A ring of 19 squares around 2/5 of a flux quantum

· A B C D ·
· E ○ F G ·
H I ○ ○ J ·
K ○ ○ L M N
O P Q R · ·
S · · · · ·

A flux f = 2/5 threads the hole ○, and the lettered unit squares are field-free, with Neumann walls. Bound the lowest eigenvalue λ₁ of the continuum magnetic Laplacian.

Bounds, including those on the difference between two levels, are rounded outwards (lower ones down, upper ones up). Gaps and that difference come from the printed bounds.

For an upper bound, let ψ have constant modulus, and let its phase change only across the strips from the hole to the outside: B, E, J, K, P and Q of length 1; CF, FG, HI and LR of length 2; AEI and LMN of length 3. They cross at right angles in E, F, I and L, and add like resistors, to Σ1/length = 26/3, so λ₁ ≤ (4π/5)²/(19×26/3) ≤ 0.0384.

From below, split ψ into its means on the squares and a remainder, which costs at least π². That gives 1/λ₁ ≤ 1/a + 1/π², where a is the lowest level of the squares' graph Laplacian, with the phase 4π/5 on OP. Less 0.0218, that matrix has these Gaussian pivots:

square | neighbours | diagonal | pivot
A | B E | 1.9782 | 1.978
B | A C | 1.9782 | 1.473
C | B D F | 2.9782 | 2.299
D | C G | 1.9782 | 1.543
E | A I | 1.9782 | 1.233
F | C G | 1.9782 | 1.391
G | D F J | 2.9782 | 1.114
H | I K | 1.9782 | 1.978
I | E H | 1.9782 | 0.600
J | G M | 1.9782 | 1.013
K | H O | 1.9782 | 1.019
L | M R | 1.9782 | 1.978
M | J L N | 2.9782 | 1.459
N | M | 0.9782 | 0.293
O | K P S | 2.9782 | 1.935
P | O Q | 1.9782 | 1.461
Q | P R | 1.9782 | 1.294
R | L Q | 1.9782 | 0.169
S | O | 0.9782 | 0.00070

All 19 are positive, so a > 0.0218 and λ₁ ≥ 0.0217. On Crouzeix–Raviart triangles of diameter h:

h | edges | Liu's bound | linear Ritz | gap/Ritz | time
1 | 132 | 0.0251 | 0.0326 | 23% | 10 ms
1/2 | 492 | 0.0268 | 0.0299 | 10% | 30 ms
1/4 | 1896 | 0.0276 | 0.0289 | 4.5% | 50 ms
1/8 | 7440 | 0.02795 | 0.02843 | 1.7% | 0.3 s

Given Liu's bound on a higher level, Lehmann–Goerisch with quartic elements encloses two.

f | graph bound | given | λ₁ | λ₂ | strips' bound
1/10 | 0.00137 | λ₃ ≥ 0.21 | 0.001787 to 0.001788 | 0.1370 to 0.1371 | 3π²/12350 ≤ 0.00240
1/5 | 0.00551 | λ₃ ≥ 0.243 | 0.007136 to 0.007138 | 0.1110 to 0.1111 | 6π²/6175 ≤ 0.00959
3/10 | 0.0122 | λ₃ ≥ 0.278 | 0.01599 to 0.01600 | 0.08621 to 0.08622 | 27π²/12350 ≤ 0.0216
2/5 | 0.0217 | λ₃ ≥ 0.313 | 0.02818 to 0.02819 | 0.06422 to 0.06423 | 24π²/6175 ≤ 0.0384
9/20 | 0.0272 | λ₃ ≥ 0.327 | 0.03522 to 0.03523 | 0.05472 to 0.05473 | 243π²/49400 ≤ 0.0486
1/2 | 0.0311 | λ₃ ≥ 0.333 | 0.04028 to 0.04029 | 0.04883 to 0.04884 | 3π²/494 ≤ 0.0600

At f = 1/2 they avoid crossing by 0.00854 to 0.00856, and the lower quartic state has these probabilities, in percent and uncertified:

   ·  3.9  6.0  8.3  9.3    ·
   ·  2.1    ○  9.0  9.6    ·
 0.2  0.7    ○    ○  9.6    ·
 0.1    ○    ○  7.7  9.2 10.0
 0.8  2.0  4.2  6.3    ·    ·
 1.0    ·    ·    ·    ·    ·